Delsarte–Yudin bounds for 59 particles on the sphere S² with the double-Gaussian potential exp(−0.6r²) − 0.25 exp(−0.15r²)

N = 59 classical particles lie on the unit sphere in ℝ³, and r is the chord between two. The energy E sums exp(−0.6r²) − 0.25 exp(−0.15r²) over all 1711 pairs, and E₀ is its minimum. Particles may coincide.

Bounds, including those on the energy's second difference in N, are rounded outwards (lower ones down, upper ones up). Gaps and the slack on the trial come from the printed bounds, and shares of the slack are rounded so that they add up.

Write exp(−0.6r²) − 0.25 exp(−0.15r²) as f(t), with t = x·y = 1 − r²/2. The zonal polynomials of S² are P₁ = t, P₂ = (3t² − 1)/2, P₃ = (5t³ − 3t)/2, P₄ = (35t⁴ − 30t² + 3)/8, P₅ = (63t⁵ − 70t³ + 15t)/8, … By the addition theorem, each structure factor S_k = 1 + (2/59) Σ_pairs P_k(t) is a sum of squares. For h = Σ c_k P_k,
E = 1740.5 c₀ − 29.5 h(1) + Σ_pairs (f − h) + 29.5 Σ_(k≥1) c_k S_k,
so E₀ ≥ 1740.5 c₀ − 29.5 h(1) if h ≤ f and c₁, c₂, … ≥ 0. Numerically f = 0.191 + 0.360 P₁ + 0.154 P₂ + 0.0372 P₃ + 0.00633 P₄ + 0.000838 P₅ + (9.07×10⁻⁵) P₆ + (8.33×10⁻⁶) P₇ + (7×10⁻⁷) P₈ + … No coefficient with 1 ≤ k ≤ 20 is below −10⁻⁵.

Linear programs find h, and interval arithmetic proves h ≤ f. The dual optimum (uncertified) gives a particle w partners at each contact point t, and its first negative S_k shows the least degree worth trying next.
degree | t (w) with w ≥ 0.01 | f(t) | lower bound | next S_k ≤ −0.002 (k ≤ 30) | seconds
1 | −0.017 (58) | 0.111 | 189 | S₂ = −28 | 0.03
2 | −1 (14.5), 0.31 (43.5) | −0.046, 0.234 | 280.0 | S₃ = −30 | 0.03
3 | −0.585 (29), 0.549 (29) | −0.006, 0.364 | 306.32 | S₄ = −21 | 0.03
4 | −1 (6.4), −0.304 (29.7), 0.658 (21.9) | −0.046, 0.04, 0.438 | 309.578 | S₅ = −22 | 0.03
5 | −0.779 (16), −0.021 (25.7), 0.74 (16.3) | −0.028, 0.11, 0.501 | 310.0449 | S₆ = −17 | 0.03
7 | −0.865 (10), −0.357 (18.8), 0.307 (18.8), 0.821 (10.4) | −0.036, 0.03, 0.232, 0.57 | 310.088099 | S₈ = −14 | 0.04
9 | −0.909 (6.8), −0.554 (13.6), −0.033 (16.3), 0.49 (13.8), 0.859 (7.5) | −0.04, −0.002, 0.106, 0.328, 0.605 | 310.088355 | S₁₀ = −11 | 0.02

The best of 130 descents has, numerically, the point group C1, 59 inequivalent sites and the Delaunay coordinations 5 (×21), 6 (×29), 7 (×9), with t from −1 to 0.952. Its S_k start 0, 0, 0, 0, 4×10⁻¹⁰, 1×10⁻⁸, 1.4×10⁻⁶, 5.8×10⁻⁵. Its verified energy gives 310.088355 ≤ E₀ ≤ 310.088357. Random positions average 326.58, so the correlation energy (the amount that the upper bound saves) is 16.49. Relative to the correlation energy, the gap is 734% at degree 1, 182% at 2, 23% at 3, 3.1% at 4, 0.26% at 5, 0.0016% at 7 and under 0.0001% at 9.

A short certificate is exactly
h = 0.1908717 + 0.360165 P₁ + 0.154459 P₂ + 0.037231 P₃ + 0.006334 P₄ + 0.000837 P₅ + 0.00009 P₆ + 0.000008 P₇,
with h ≤ f proved on 9 subintervals. It has h(1) = 0.7499957 against f(1) = 0.75, so E₀ ≥ 310.08732. Its slack on the trial is 0.00104. From unrounded values, the S_k supply under 0.1% of that. The table shares out the rest, assigning the trial's pairs to the nearest local minimum of f − h.
t | P₁, P₂, P₃, P₄, P₅, P₆, P₇ | f | h | pairs | share of slack
−0.88 | −0.88, 0.662, −0.384, 0.095, 0.157, −0.332, 0.408 | −0.0374635 | −0.0374638 | 361 | 19.0%
−0.298 | −0.298, −0.367, 0.381, 0.076, −0.346, 0.125, 0.227 | 0.0412752 | 0.0412752 | 741 | 19.1%
0.84 | 0.84, 0.558, 0.222, −0.093, −0.318, −0.412, −0.37 | 0.5870234 | 0.5870227 | 609 | 61.9%

The same h gives E₀ ≥ 0.09543585N² − 0.37499785N for every N.
N | lower | upper
57 | 288.696199 | 288.697162
58 | 299.296324 | 299.297323
59 | 310.08732 | 310.088357
60 | 321.06918 | 321.07027
61 | 332.24192 | 332.24305
With the best bounds for 59, this puts E₀(60) − 2E₀(59) + E₀(58) between 0.1887 and 0.1909.